Lower bounds from spin-reflection positivity for a C₁₂H₁₂ non-Kekulé diradical with one square in the Hubbard model

The molecule is C₁₂H₁₂, with the SMILES [CH2]C=CC(C=C[CH2])=CC1=CC=C1. Its 12 carbons, numbered in that order, have one π orbital each, and the 12 bonds are 1–2–…–7, 8–9–10–11–12, 4–8 and 9–12. The Hamiltonian is H = −t Σ hᵢⱼ + U Σ nᵢ↑nᵢ↓, where hᵢⱼ = Σσ (c†ᵢσ cⱼσ + h.c.) hops along a bond. Here t = 1 and U = 3, so energies are in units of t.

E(M) is the lowest energy of this finite lattice model with 12 π electrons and Sᶻ = M, that is, with total spin at least M. We certify these energies and the spin gap.

Bounds are rounded outwards (lower ones down, upper ones up), unless marked ≈. Differences and percentages come from the printed numbers, and errors marked < are rounded up.

Atoms 1, 3, 5, 7, 8, 10 and 12 form one sublattice, against five in the other, and we start from half the difference, M = 1. Exchange particles and holes for the down spins, with a sign on one sublattice. A state becomes a 792×792 matrix W, indexed by the occupations a of seven up electrons and b of seven down holes. H acts as L(W) = TW + WT + D∘W, where T is the spinless hopping, ∘ multiplies entries, and D(a, b) = 21 − 3a·b. The cross term is minus a Gram matrix.

Replacing a Hermitian W by |W| can't raise that term and changes no other, so some lowest state has W₀ ⪰ 0 (Lieb). If W ≻ 0 and L(W) ⪰ eW, then E(1) tr(W₀W) = tr(W₀L(W)) ≥ e tr(W₀W). This matrix form of Barta's bound needs only 792×792 factorizations for 627,264 amplitudes. The Hückel levels are ±2.2449, ±1.9103, ±1.4142, ±1.0564, ±0.4414 and 0 (twice). W = 1 has L(W) = 2T, so the lowest seven give e ≈ 2×(−7.0672) = −14.1344. The best determinant found gives −6.83738 and a converged Lanczos vector −7.79994. Errors below are measured from the latter, as shares of the correlation energy between the two, 0.96256.

The matrix exp(−βT) is a projected spin-density-wave state, and multiplying its entries by exp(−gD), a Gutzwiller factor, keeps it positive. With tr W² = 1 and δ = 10⁻⁷ added to the diagonal, the largest e and the Rayleigh quotient bracket E(1) (a dash is below −100):

β | g = 0 | g = 0.05 | g = 0.1 | g = 0.2 | g = 0.3
0.3 | [−9.9, −5.3] | [−10.3, −4.9] | [−10.7, −4.4] | [−11.4, −3.5] | [−12.0, −2.7]
0.5 | [−11.8, −6.6] | [−9.0, −6.4] | [−9.4, −6.0] | [−10.2, −5.1] | [−11.0, −4.1]
0.7 | [−41, −6.91] | [−13.8, −7.01] | [−8.64, −6.90] | [−9.5, −6.2] | [−10.3, −5.2]
1.5 | [–, −6.3] | [−50, −6.98] | [−20, −7.39] | [−8.9, −7.49] | [−9.3, −6.86]
3 | [–, −5.8] | [−65, −6.6] | [−32, −7.19] | [−17.2, −7.57] | [−14.0, −7.17]
10 | [–, −5.7] | [–, −6.4] | [−64, −7.03] | [−39, −7.46] | [−31, −7.13]

The best lower bound here, at β = 0.7 and g = 0.1, errs by 87%, and the best upper bound, at β = 3 and g = 0.2, by 24%. The latter state's own lower bound is worse than that of W = 1. Lanczos vectors grown from W = 1 needn't be positive, so δ is tuned for their lower bounds.

steps | least eigenvalue of W | δ | E(1) ≥ | error | E(1) ≤ | error
4 | −0.03 | 0.1 | −10.56 | 287% | −6.407 | 145%
8 | −0.01 | 0.1 | −9.38 | 164% | −7.524 | 29%
12 | −0.008 | 0.1 | −11.41 | 375% | −7.733 | 7.0%
16 | −0.009 | 0.3 | −12.00 | 436% | −7.787 | 1.3%
24 | −2×10⁻⁴ | 0.001 | −8.90 | 114% | −7.79977 | 0.018%
32 | −2×10⁻⁵ | 3×10⁻⁴ | −8.49 | 72% | −7.79994 | <0.002%

After 96 Lanczos steps, W's eigenvalues begin 0.793, 0.240, 0.236, 0.207 and 0.201, and two of the 792 are below 10⁻⁷. With δ = 10⁻⁹ it proves −7.79995 ≤ E(1) ≤ −7.79994, in 8.7 s. Other sectors go the same way.

M | size of W | free electrons | E(M) ≥ | E(M) ≤ | E(M) − E(M − 1)
0 | 924 | −14.1344 | −7.8000 | −7.7999 | –
1 | 792 | −14.1344 | −7.8000 | −7.7999 | [−0.0001, 0.0001]
2 | 495 | −13.2516 | −7.2678 | −7.2677 | [0.5321, 0.5323]
3 | 220 | −11.1388 | −6.0639 | −6.0638 | [1.2038, 1.2040]
4 | 66 | −8.3104 | −4.5856 | −4.5855 | [1.4782, 1.4784]
5 | 12 | −4.4898 | −2.4574 | −2.4573 | [2.1281, 2.1283]
6 | 1 | 0.0000 | 0.0000 | 0.0000 | [2.4573, 2.4574]

So E(1) belongs to a triplet, no state lies more than 0.0001 below it, and the lowest state of higher spin is 0.5321 to 0.5323 above it, against 0.8828 for free electrons.